Freezing one spin at a time: a lower bound for a hexagonal bipyramid in the attractive Hubbard model

The eight sites have one orbital each, and the 18 bonds are 1–2–…–7, 1–6, 1–7, 1–8, 2–7, 2–8, 3–7, 3–8, 4–7, 4–8, 5–7, 5–8 and 6–8. The Hamiltonian is H = −t Σ hᵢⱼ + U Σ nᵢ↑nᵢ↓, where hᵢⱼ = Σσ (c†ᵢσ cⱼσ + h.c.) hops along a bond. Here t = 1 and U = −2, so energies are in units of t.

We bound E₀, the lowest energy of this finite lattice model with six electrons, from below using only 8×8 matrices.

Bounds are rounded outwards (lower ones down, upper ones up), unless marked “about”. Gaps and percentages come from the printed numbers.

The one-electron levels are −4.606, −1 (twice), 0, 1 (twice), 2 and 2.606, so six free electrons close a shell below a gap of 1.000. Minimizing the one-body part and the interaction separately gives about −19.21. From above, the best determinant found gives −15.680 and a Lanczos vector of spin 0 over 3136 determinants gives E₀ ≤ −16.023, a correlation energy of 0.343.

Every multiplet has a state with three electrons of each spin. Write H = H↑ + H↓, where H↑ has the up spins' one-body terms and half of the interaction. The down electrons don't move in H↑ (a Falicov–Kimball model), so its minimum is found by freezing them on three sites, lowering those by 1, and filling the lowest three levels. H↓ has the same minimum. There are 56 patterns, in 7 symmetry classes, and all were bounded in interval arithmetic in <0.01 s. A bond is cut if just one of its ends holds a frozen electron.

frozen on | equivalent patterns | bonds cut | moving electrons there | energy ≥
{1, 3, 5} | 2 | 12 | 1.84 | −8.1948
{1, 2, 3} | 6 | 8 | 1.63 | −8.0869
{1, 2, 4} | 12 | 10 | 1.63 | −8.0759
{1, 3, 7} | 12 | 10 | 1.46 | −7.8669
{1, 2, 7} | 12 | 8 | 1.41 | −7.8282
{1, 4, 7} | 6 | 10 | 1.28 | −7.7785
{1, 7, 8} | 6 | 12 | not unique | −7.5221

With {1, 3, 5} frozen, the filled levels are −4.959 and −1.618 (twice), and the next is 0.000. No pattern cuts more than its 12 bonds. Before rounding, the filled levels add up to the table's first energy, so E₀ ≥ 2×(−8.1948) = −16.3896. That closes 88% of the distance from −19.21 to the upper bound and leaves 107% of the correlation energy.

Nothing yet makes the frozen and the moving electrons share one density, as the two spins do at Sᶻ = 0 in any multiplet. Adding Σ wᵢ(nᵢ↑ − nᵢ↓) to H↑ and subtracting it from H↓ leaves H unchanged, and keeps the halves mirror images. A moving electron now pays wᵢ and a frozen one −wᵢ. The table gives mean densities per spin and site for the pattern above, each rounded on its own, and tuned values of w, with w₁ = 0.

equivalent sites | frozen | moving | trial state | w
1, 2, 3, 4, 5, 6 | 1/2 | 0.45 | 0.45 | 0
7, 8 | 0 | 0.16 | 0.16 | 0.35

lowest patterns now | bonds cut | filled levels' sum ≥ | Σw over the pattern | energy ≥
{1, 3, 7} | 10 | −7.7375 | 0.35 | −8.0875
{1, 3, 5} | 12 | −8.0841 | 0 | −8.0841
{1, 7, 8} | 12 | −7.3796 | 0.7 | −8.0796
{1, 2, 7} | 8 | −7.6969 | 0.35 | −8.0469
{1, 4, 7} | 10 | −7.6517 | 0.35 | −8.0017
{1, 2, 3} | 8 | −7.9730 | 0 | −7.9730

So E₀ ≥ 2×(−8.0875) = −16.1750, and the gap shrinks by 59%, to 44% of the correlation energy. For other U and electron numbers N the same steps give:

U | N | a lowest pattern at w = 0 | bonds cut | E₀ ≥ | with tuned w | E₀ ≤ (determinant)
−4 | 6 | {1, 3, 5} | 12 | −20.427 | −20.065 | −18.605
0.5 | 6 | {1, 7, 8} | 12 | −12.825 | −12.632 | −12.599
2 | 6 | {1, 7, 8} | 12 | −11.816 | −11.251 | −10.775
4 | 6 | {1, 7, 8} | 12 | −10.767 | −10.169 | −8.700
8 | 6 | {1, 7, 8} | 12 | −9.354 | −9.057 | −6.785
16 | 6 | {1, 2, 4} | 10 | −7.922 | −7.922 | −5.209
−2 | 2 | {7} | 6 | −9.635 | −9.534 | −9.479
−2 | 4 | {1, 4} | 8 | −13.165 | −13.001 | −12.472
−2 | 8 | {1, 3, 7, 8} | 12 | −18.079 | −17.940 | −17.401
−2 | 10 | {1, 2, 4, 7, 8} | 10 | −18.446 | −18.442 | −17.733
−2 | 12 | {1, 2, 3, 4, 5, 7} | 8 | −18.669 | −18.648 | −18.239